The mixture A₅B₂ in a two-dimensional trap, with Gaussian forces

Five bosons A of mass 1 and two bosons B of mass 1 move in ℝ², each with p²/2m + ½mx² (ħ = ω = 1). A pair at distance r has V = 0 for AA, V = exp(−r²) for AB and V = 0.5 exp(−r²) for BB. E is the ground-state energy.

Bounds, including those on the pairs' levels, are rounded outwards (lower ones down, upper ones up). The gap and percentages come from the printed numbers.

The total mass is 5 + 2 = 7. Post's identity makes H − 1 a sum of pair terms ½wp² + ½kr² + V, with k = mm′/7 and w = (m + m′)²/(7mm′). Bazley's projection certifies their levels.
pair | number | k | w | √(wk) | first order | level ≥
AA | 10 | 1/7 | 4/7 | 0.2857 | 0.2857 + 0 | 0.2857
AB | 10 | 1/7 | 4/7 | 0.2857 | 0.2857 + 0.3333 | 0.5164
BB | 1 | 1/7 | 4/7 | 0.2857 | 0.2857 + 0.1667 | 0.4246
So E ≥ 1 + 10 × 0.2857 + 10 × 0.5164 + 0.4246 = 9.4456.

The internal kinetic energy of A₅ and B₂ can be reshared, since any normalized mix of pᵢ − P/N, pⱼ − P′/N′ and two species' relative momentum is conjugate to r, with P and P′ their total momenta. A share s from N bosons of total mass M gives like pairs w = 4s/M, and n unlike pairs √w = Σ√(s(N − 1)²/Mn) + √((M + M′)²/7MM′n). A gives 0.82 (was 5/7) to AA and 0.18 (was 2/7) to AB; B gives 0.71 (was 5/7) to AB and 0.29 (was 2/7) to BB (0.26 s to optimize).
pair | w, rounded down | √(wk) | first order | level ≥
AA | 0.82 × 4/5 ≥ 0.65600 | 0.3061 | 0.3061 + 0 | 0.3061
AB | [√(0.18 × 8/25) + √(0.71 × 1/20) + √(7/100)]² ≥ 0.48023 | 0.2619 | 0.2619 + 0.3529 | 0.4988
BB | 0.29 × 2 ≥ 0.58000 | 0.2878 | 0.2878 + 0.1658 | 0.4262
Now E ≥ 1 + 10 × 0.3061 + 10 × 0.4988 + 0.4262 = 9.4752.

From above take exp(−½Σar²), with a = 0.15 for AA, 0.067 for AB and 0.12 for BB. A pair has ⟨r²⟩ = R and ⟨exp(−r²)⟩ = (1 + R)^(−1), where R is its resistance in a network of conductances a. Modes within A have stiffness 5 × 0.15 + 2 × 0.067 = 0.884 and within B have stiffness 5 × 0.067 + 2 × 0.12 = 0.575. Energies are rounded up.
pair | R | (1/2)a(1/m + 1/m′) | (1/2)kR | ⟨V⟩ | all such pairs
AA | 2/0.884 ≈ 2.26244 | 0.1500 | 0.1617 | 0 | 3.1170
AB | (4/5)/0.884 + (1/2)/0.575 + 1/0.6700 ≈ 3.267 | 0.0670 | 0.2334 | 0.2344 | 5.3480
BB | 2/0.575 ≈ 3.478 | 0.1200 | 0.2485 | 0.1117 | 0.4802
With the centre of mass, E ≤ 9.9452.

So 9.4752 ≤ E ≤ 9.9452. The gap 0.4700 is 19% of the trial state's Σ|⟨V⟩| = 2.46, and resharing closed 6% of Post's. Gaussians of the unrounded widths overshoot the reshared levels by totals of 0.0058 for AA, 0.4249 for AB and 0.0174 for BB, leaving 0.0219 for the trial state's extra kinetic energy and rounding.

Changing only AB gives:
V for AB | A's share to AB | Post | reshared | upper
−exp(−r²) | 0.593 | 2.751 | 3.176 | 3.331
0.5 exp(−r²) | 0.18 | 8.527 | 8.556 | 8.669
2 exp(−r²) | 0.25 | 10.479 | 10.486 | 12.005